The transverse-field Ising model on a fan of 5 triangles, at Γ = 4

With Pauli matrices on 7 sites, H = C − Γ Σ Xᵢ and C = Σ J ZᵢZⱼ over 11 bonds:
J = 1 on 1–2, 1–7, 2–3, 2–7, 3–4, 3–7, 4–5, 4–7, 5–6, 5–7, 6–7
Bound the lowest energy E₀.

Bounds are rounded outwards (lower ones down, upper ones up), and the values g(b) are rounded down before they are summed. Errors come from the printed bounds.

C is least, −5, in 10 configurations, such as {1,3,5} down, which frustrates 2–7, 4–7, 6–7. So −5 − 7×4 = −33 ≤ E₀ ≤ −28, the energy with every X = 1. Give each site half of its bonds' energy, of size at most ½Σ|J|. Xᵢ anticommutes with that, so E₀ ≥ −2×√(4² + 1²) − 4×√(4² + 1.5²) − √(4² + 3²) ≥ −30.335.

No off-diagonal element is positive, so E₀ ≥ min Hψ/ψ over configurations, for any ψ > 0 (Barta). Take ψ = r^(C/2) with r = 0.895. If flipping site i raises C by 2bᵢ, then Hψ/ψ = Σ g(bᵢ) with g(b) = −b/2 − 4×0.895ᵇ, which is at least −5.056 at b = 6, −4.567 at 4, −4.368 at 3, −4.205 at 2, −4.08 at 1, −4 at 0, −3.97 at −1, −3.994 at −2, −4.08 at −3, −4.235 at −4, −4.783 at −6. The worst configuration at each value of C:
C | configurations | down spins of the worst | Hψ/ψ
−5 | 10 | {1,3,5} | 2g(3) + g(2) + 2g(1) + 2g(0) ≥ −29.101
−3 | 28 | {1,2,3,4,6} | g(4) + g(2) + 2g(1) + g(0) + 2g(−1) ≥ −28.872
−1 | 36 | {1…6} | g(6) + 2g(0) + 4g(−1) ≥ −28.936
1 | 24 | {1,3} | g(3) + g(2) + g(1) + g(−1) + 2g(−2) + g(−3) ≥ −28.691
3 | 12 | {1,6} | 2g(2) + 2g(−1) + g(−2) + 2g(−3) ≥ −28.504
5 | 12 | {2} | g(3) + g(0) + g(−1) + g(−2) + 2g(−3) + g(−4) ≥ −28.727
7 | 4 | {1} | g(2) + g(−1) + g(−2) + 3g(−3) + g(−4) ≥ −28.644
11 | 2 | {} | 2g(−2) + 4g(−3) + g(−6) ≥ −29.091
So Barta's bound is E₀ ≥ −29.101.

The eigenvector certifies −28.59454 ≤ E₀ ≤ −28.59453. It has mean X ≈ 0.98, and weight ≈ 0.14 on the 10 minima of C. Optimized Barta and Rayleigh bounds, with sizes counted after symmetry, and errors from that upper end relative to the 0.59453 that it gains below −28:
  log ψ ∝ C (1 parameter): −29.098 (85%) and −28.5910 (0.59%)
  a weight per bond (6 parameters): −29.044 (76%) and −28.5916 (0.49%)
  + ZᵢZⱼ at distance 2 (12 parameters): −28.627 (5.5%) and −28.59451 (<0.01%)
  + any function of each bᵢ (18 parameters): −28.5973 (0.47%) and −28.59453 (<0.01%)
Minimizing ⟨H⟩ subject only to ⟨O†O⟩ ≥ 0 needs no enumeration. It gives −28.6032 (1.5%; 40 moments) with O spanned by 1 and single Paulis, −28.6032 (1.5%; 80 moments) with bond ZZ too and −28.59455 (<0.01%; 393 moments, 0.2 s) with all bond strings.

The two simple lower bounds at other fields, each retuned, with wC shared out among the sites and the rest bounded by C's minimum:
Γ | w | anticommutation ≥ | r | Barta ≥ | E₀ ≤
0.25 | 0.1 | −6.60 | 0.55 | −5.94 | −5.53
1 | 0.3 | −11.32 | 0.73 | −9.78 | −8.81
3 | 0.9 | −23.96 | 0.868 | −22.40 | −21.76
10 | 1 | −70.99 | 0.9534 | −70.49 | −70.25